A sum of squares for a Heisenberg magnet on a graph of eight sites and 13 bonds

Site i has spin sᵢ and spin vector Sᵢ (ħ = 1). Enclose the lowest eigenvalue E₀ of
  (a) H = S₁·S₂ + S₂·S₃ + S₂·S₄ + S₂·S₅ + S₂·S₆ + S₂·S₇ + S₂·S₈ + S₃·S₈ + S₄·S₆ + S₅·S₇ + S₆·S₇ + S₆·S₈ + S₇·S₈, with all spins 1/2
  (b) H = S₁·S₂ + 4S₂·S₃ + 4S₂·S₄ + 4S₂·S₅ + 4S₂·S₆ + 4S₂·S₇ + 4S₂·S₈ + S₃·S₈ + S₄·S₆ + S₅·S₇ + S₆·S₇ + S₆·S₈ + S₇·S₈, with all spins 1/2

Bounds are rounded outwards (lower ones down, upper ones up). Percentages come from the rounded numbers as printed.

(a) The aim is to write the energy as a constant plus squares A†A, whose means cannot be negative. Write [i j] for 4Sᵢ·Sⱼ. For spins ½, [i j]² = 3 − 2[i j] and [i j][j k] + [j k][i j] = 2[i k]. H is unchanged by the site permutations (3 4 5)(6 7 8) and (3 4)(6 8). Average the ground state over the group that these generate, and write ≃ between operators that then have equal means. Let K = 4H ≃ [1 2] + 3[2 3] + 3[2 6] + 3[3 8] + 3[6 7], and take
  A₁ = 10 + 3[3 8] − 2[4 8] + [6 8] + 2[7 8]
    A₁² = 154 + 42[3 8] − 48[4 8] + 18[6 8] + 32[7 8] − 12[3 4] + 6[3 6] + 12[3 7] − 4[4 6] − 8[4 7] + 4[6 7] ≃ 154 + 38[3 8] − 38[3 6] + 54[6 7] − 12[3 4]
  A₂ = [1 3] − 2[3 4] − 2[3 5] − 3[3 6] − 3[3 7]
    A₂² = 81 − 2[1 3] − 4[1 4] − 4[1 5] − 6[1 6] − 6[1 7] − 8[3 4] + 8[4 5] + 12[4 6] + 12[4 7] − 8[3 5] + 12[5 6] + 12[5 7] − 18[3 6] + 18[6 7] − 18[3 7] ≃ 81 − 10[1 3] − 12[1 6] − 8[3 4] + 24[3 8] − 12[3 6] + 18[6 7]
  A₃ = 5 + [1 2] + [2 3] + [2 4] + [2 5] + [2 6] + [2 7] + [2 8]
    A₃² = 46 + 8[1 2] + 8[2 3] + 8[2 4] + 8[2 5] + 8[2 6] + 8[2 7] + 8[2 8] + 2[1 3] + 2[1 4] + 2[1 5] + 2[1 6] + 2[1 7] + 2[1 8] + 2[3 4] + 2[3 5] + 2[3 6] + 2[3 7] + 2[3 8] + 2[4 5] + 2[4 6] + 2[4 7] + 2[4 8] + 2[5 6] + 2[5 7] + 2[5 8] + 2[6 7] + 2[6 8] + 2[7 8] ≃ 46 + 8[1 2] + 24[2 3] + 24[2 6] + 6[1 3] + 6[1 6] + 6[3 4] + 12[3 6] + 6[3 8] + 6[6 7]
Let W = A₁² + 3A₂² + 6A₃², and compare it with the energy term by term:
operator | coefficient in W | in 48K
[1 2] | 6·8 = 48 | 48
[2 3] | 6·24 = 144 | 144
[2 6] | 6·24 = 144 | 144
[3 8] | 38 + 3·24 + 6·6 = 146 | 144
[6 7] | 54 + 3·18 + 6·6 = 144 | 144
[3 6] | −38 + 3·(−12) + 6·12 = −2 | 0
[3 4] | −12 + 3·(−8) + 6·6 = 0 | 0
[1 3] | 3·(−10) + 6·6 = 6 | 0
[1 6] | 3·(−12) + 6·6 = 0 | 0
1 | 154 + 3·81 + 6·46 = 673 | 0
So 48K ≃ W − 673 − 2[3 8] + 2[3 6] − 6[1 3]. As ⟨W⟩ ≥ 0 and each bracket is −3 or 1, 4E₀ ≥ (−673 − 2 − 6 − 6)/48 = −229/16 = −14.3125.

For an upper bound, take −a + 3b − c + d, where a = (1,2)(3,4)(5,7)(6,8), b = (1,2)(3,8)(4,6)(5,7), c = (1,2)(3,5)(4,6)(7,8), d = (1,2)(3,8)(4,5)(6,7) are products of singlets (↑↓ − ↓↑)/√2. Between two of them, Sᵢ·Sⱼ is −3/4 or 3/4 times the overlap if their bonds link i to j in an odd or even number of steps, and otherwise 0. So
  ⟨a|H|a⟩ = (3/4)(−1 − 1 − 1) = −9/4
  ⟨a|b⟩ = −1/2, ⟨a|H|b⟩ = (−3/8)(−1 − 1 − 1 − 1 − 1) = 15/8
  ⟨a|c⟩ = 1/4, ⟨a|H|c⟩ = (3/16)(−1 − 1 − 1 − 1 + 1 − 1 − 1) = −15/16
  ⟨a|d⟩ = −1/4, ⟨a|H|d⟩ = (−3/16)(−1 − 1 − 1 − 1 − 1 − 1 + 1) = 15/16
  ⟨b|H|b⟩ = (3/4)(−1 − 1 − 1 − 1) = −3
  ⟨b|c⟩ = −1/2, ⟨b|H|c⟩ = (−3/8)(−1 − 1 − 1 − 1 − 1) = 15/8
  ⟨b|d⟩ = 1/2, ⟨b|H|d⟩ = (3/8)(−1 − 1 − 1 − 1 − 1) = −15/8
  ⟨c|H|c⟩ = (3/4)(−1 − 1 − 1) = −9/4
  ⟨c|d⟩ = −1/4, ⟨c|H|d⟩ = (−3/16)(−1 − 1 − 1 − 1 − 1 + 1 − 1) = 15/16
  ⟨d|H|d⟩ = (3/4)(−1 − 1 − 1) = −9/4
and ⟨H⟩ = [−9/4 − 6·(15/8) + 2·(−15/16) − 2·(15/16) + 9·(−3) − 6·(15/8) + 6·(−15/8) − 9/4 − 2·(15/16) − 9/4]/[1 − 6·(−1/2) + 2·(1/4) − 2·(−1/4) + 9 − 6·(−1/2) + 6·(1/2) + 1 − 2·(−1/4) + 1] = −13/4 = −3.25.

Hence −3.5782 ≤ E₀ ≤ −3.25, a gap of 10% of the trial energy's depth below the spectrum's mean (at 0). Numerically (uncertified) E₀ ≈ −3.2500, so the lower bound has all of the slack.

(b) Average as before. Let K = 4H ≃ [1 2] + 12[2 3] + 12[2 6] + 3[3 8] + 3[6 7], and take
  A₁ = 7 − 2[4 5] − 3[5 6] − 3[5 8]
    A₁² = 115 − 36[4 5] − 60[5 6] − 60[5 8] + 12[4 6] + 12[4 8] + 18[6 8] ≃ 115 − 36[3 4] − 108[3 6] + 12[3 8] + 18[6 7]
  A₂ = 19 + [1 2] + 3[2 3] + 3[2 4] + 3[2 5] + 3[2 6] + 3[2 7] + 3[2 8]
    A₂² = 526 + 36[1 2] + 96[2 3] + 96[2 4] + 96[2 5] + 96[2 6] + 96[2 7] + 96[2 8] + 6[1 3] + 6[1 4] + 6[1 5] + 6[1 6] + 6[1 7] + 6[1 8] + 18[3 4] + 18[3 5] + 18[3 6] + 18[3 7] + 18[3 8] + 18[4 5] + 18[4 6] + 18[4 7] + 18[4 8] + 18[5 6] + 18[5 7] + 18[5 8] + 18[6 7] + 18[6 8] + 18[7 8] ≃ 526 + 36[1 2] + 288[2 3] + 288[2 6] + 18[1 3] + 18[1 6] + 54[3 4] + 108[3 6] + 54[3 8] + 54[6 7]
  A₃ = 2 − [1 3] − [1 8]
    A₃² = 10 − 6[1 3] − 6[1 8] + 2[3 8] ≃ 10 − 6[1 3] − 6[1 6] + 2[3 8]
Let W = A₁² + A₂² + 3A₃²:
operator | in W | in 24K
[1 2] | 36 | 24
[2 3] | 288 | 288
[2 6] | 288 | 288
[3 8] | 12 + 54 + 3·2 = 72 | 72
[6 7] | 18 + 54 = 72 | 72
[3 4] | −36 + 54 = 18 | 0
[3 6] | −108 + 108 = 0 | 0
[1 3] | 18 + 3·(−6) = 0 | 0
[1 6] | 18 + 3·(−6) = 0 | 0
1 | 115 + 526 + 3·10 = 671 | 0
So 24K ≃ W − 671 − 12[1 2] − 18[3 4]. Thus 4E₀ ≥ (−671 − 12 − 18)/24 = −701/24 ≥ −29.2084.

For an upper bound, take the state with
  S₃ + S₄ + S₅ + S₈ (spin 2) and S₂ coupled to spin 3/2 up, with scalar product −3/2 and ⟨S₂ᶻ⟩ = −3/10, ⟨S₃ᶻ⟩ = ⟨S₄ᶻ⟩ = ⟨S₅ᶻ⟩ = ⟨S₈ᶻ⟩ = 9/20
  the singlet S₆·S₇ = −3/4
  S₁ᶻ = 1/2
In a group of sites at its largest spin p, Sᵢ acts as sᵢ/p times the group's spin, and an inner bond gives sᵢsⱼ. The moments follow from a rule: if spins p and q are coupled to total spin S with Sᶻ = S, the first has the mean z component [S(S+1) + p(p+1) − q(q+1)]/(2S + 2). A bond between separate factors of the state gives ⟨Sᵢᶻ⟩⟨Sⱼᶻ⟩. This gives ⟨H⟩ = (1/2)·(−3/10) + 4·(−3/8) + 4·(−3/8) + 4·(−3/8) + 4·(−3/8) + 1/4 − 3/4 = −6.65.

Hence −7.3021 ≤ E₀ ≤ −6.65, a gap of 9.8% of the trial energy's depth below the spectrum's mean (at 0). Numerically E₀ ≈ −6.8258, so the lower bound has 73% of the slack.